A wire network of nine cells at flux 1/4 per square

· · 1 · ·
· 2 1 3 3
4 5 6 · ·
7 8 · · ·
· 9 · · ·

Equal digits mark the unit squares of one cell, and thin wires follow the cells' outlines. With f = 1/4 flux quanta per square, bound the lowest eigenvalue λ of (−i d/ds − a)², where a is the vector potential along a wire and junctions are Kirchhoff. In a superconductor, λ sets the Little–Parks shift of Tc.

Bounds are rounded outwards (lower ones down, upper ones up). Percentages come from the printed bounds.

From the picture's lower left corner, the junctions are at A(2, 4), B(3, 4), C(1, 3), D(2, 3), E(3, 3), F(0, 2), G(1, 2), H(2, 2), I(1, 1), J(2, 1). A ring of length P whose flux is δ from an integer costs at least (2πδ/P)². Share out each wire's kinetic energy among rings:

cells enclosed | wires | P | flux | level | share | share×level ≥
1 | AB AD BE DE | 6 | 1/2 | π²/36 | 2/5 | 0.109
2 | AC AD CD | 4 | 1/4 | π²/64 | 2/5 | 0.061
3 | BE BE′ | 6 | 1/2 | π²/36 | 1/2 | 0.137
4 | CF CG FG | 4 | 1/4 | π²/64 | 1/5 | 0.030
6 | DE DH EH | 4 | 1/4 | π²/64 | 2/5 | 0.061
9 | IJ IJ′ | 4 | 1/4 | π²/64 | 1/2 | 0.077
2, 5 | AC AD CG DH GH | 6 | 1/2 | π²/36 | 1/5 | 0.054
4, 5 | CD CF DH FG GH | 6 | 1/2 | π²/36 | 1/10 | 0.027
4, 7 | CF CG FI GI | 6 | 1/2 | π²/36 | 3/10 | 0.082
5, 6 | CD CG DE EH GH | 6 | 1/2 | π²/36 | 1/5 | 0.054
7, 8 | FG FI GH HJ IJ | 6 | 1/2 | π²/36 | 3/10 | 0.082
8, 9 | GH GI HJ IJ′ | 6 | 1/2 | π²/36 | 1/5 | 0.054
1, 2, 3, 6 | AB AC BE′ CD DH EH | 14 | 3/2 | π²/196 | 3/10 | 0.015
1, 2, 5, 6, 8 | AB AC BE CG EH GI HJ IJ | 12 | 3/2 | π²/144 | 1/10 | 0.006

No wire's shares may exceed 1 in all, and each wire collects share×level from every ring through it. The phase θ is for later.

wire | cells beside it | ℓ | θ = 2πf∫x dy | share used | cost per probability
AB | 1 | 3 | −π/2 | 4/5 | 0.109 + 0.015 + 0.006 = 0.130
AC | 2 | 2 | −π/2 | 1 | 0.061 + 0.054 + 0.015 + 0.006 = 0.136
AD | 1, 2 | 1 | −π | 1 | 0.109 + 0.061 + 0.054 = 0.224
BE | 1, 3 | 1 | −3π/2 | 1 | 0.109 + 0.137 + 0.006 = 0.252
BE′ | 3 | 5 | −5π/2 | 4/5 | 0.137 + 0.015 = 0.152
CD | 2, 5 | 1 | 0 | 1 | 0.061 + 0.027 + 0.054 + 0.015 = 0.157
CF | 4 | 2 | 0 | 3/5 | 0.030 + 0.027 + 0.082 = 0.139
CG | 4, 5 | 1 | −π/2 | 1 | 0.030 + 0.054 + 0.082 + 0.054 + 0.006 = 0.226
DE | 1, 6 | 1 | 0 | 1 | 0.109 + 0.061 + 0.054 = 0.224
DH | 5, 6 | 1 | −π | 1 | 0.061 + 0.054 + 0.027 + 0.015 = 0.157
EH | 6 | 2 | −3π/2 | 1 | 0.061 + 0.054 + 0.015 + 0.006 = 0.136
FG | 4, 7 | 1 | 0 | 3/5 | 0.030 + 0.027 + 0.082 = 0.139
FI | 7 | 2 | 0 | 3/5 | 0.082 + 0.082 = 0.164
GH | 5, 8 | 1 | 0 | 1 | 0.054 + 0.027 + 0.054 + 0.082 + 0.054 = 0.271
GI | 7, 8 | 1 | −π/2 | 3/5 | 0.082 + 0.054 + 0.006 = 0.142
HJ | 8 | 1 | −π | 3/5 | 0.082 + 0.054 + 0.006 = 0.142
IJ | 8, 9 | 1 | 0 | 9/10 | 0.077 + 0.082 + 0.006 = 0.165
IJ′ | 9 | 3 | π/2 | 7/10 | 0.077 + 0.054 = 0.131

The cheapest wire bounds the whole, so λ ≥ 0.130, set by AB. From above, London's trial state has constant modulus. If its phase winds (1, 0, 0, 0, 1, 0, 0, 0, 0) times around the cells, its loop currents 2πj obey Kirchhoff's equations, with lengths as resistances and winding − flux as the source:

6j₁ − j₂ − j₃ − j₆ = 1 − 1/2
−j₁ + 4j₂ − j₅ = −1/4
−j₁ + 6j₃ = −1/2
4j₄ − j₅ − j₇ = −1/4
−j₂ − j₄ + 4j₅ − j₆ − j₈ = 1 − 1/4
−j₁ − j₅ + 4j₆ = −1/4
−j₄ + 4j₇ − j₈ = −1/4
−j₅ − j₇ + 4j₈ − j₉ = −1/4
−j₈ + 4j₉ = −1/4

Thus j ≈ (0.0694, −0.0060, −0.0718, −0.0460, 0.1566, −0.0060, −0.0904, −0.0657, −0.0789), and Σj×(right side) ≈ 0.2613. Times 4π², over the total length 30, this gives λ ≤ 0.3439. The windings (1, 0, 0, 0, 0, 0, 0, 1, 0) give the next-lowest value, 0.3581.

Solving on each wire gives an exact count. The levels below k² number Σ⌊kℓ/π⌋ plus the negative pivots of the Hermitian matrix with diagonal Σ cot kℓ and off-diagonals −Σexp(iθ)/sin kℓ.

Here every kℓ is below π, so only the pivots count.

k | pivots, A to J | count
0.4886 | 2.66, 0.416, 4.07, 2.31, 2.07, 2.53, 2.92, 2.19, 2.78, 0.050 | 0
0.4887 | 2.66, 0.414, 4.06, 2.29, 2.07, 2.52, 2.89, 2.15, 2.77, −0.0093 | 1

The count gives 0.238729 ≤ λ ≤ 0.238828. The rings reach 54% of that upper bound, and London's exceeds it by 44%.

The three methods at this and other fields:

flux f | rings' bound, best shares | λ | London's bound | windings
1/12 | 0.0396 | 0.0598 to 0.0599 | 0.0608 | (0, 0, 0, 0, 0, 0, 0, 0, 0)
1/6 | 0.0873 | 0.189 to 0.190 | 0.224 | (1, 0, 0, 0, 0, 0, 0, 0, 0)
1/4 | 0.139 | 0.238729 to 0.238828 | 0.344 | (1, 0, 0, 0, 1, 0, 0, 0, 0)
1/3 | 0.0772 | 0.196 to 0.197 | 0.378 | (1, 0, 1, 0, 1, 0, 0, 0, 0)
5/12 | 0.0419 | 0.131 to 0.132 | 0.389 | (1, 0, 1, 0, 1, 0, 1, 0, 0)
1/2 | 0.0474 | 0.110 to 0.111 | 0.424 | (1, 0, 1, 0, 1, 0, 1, 0, 1)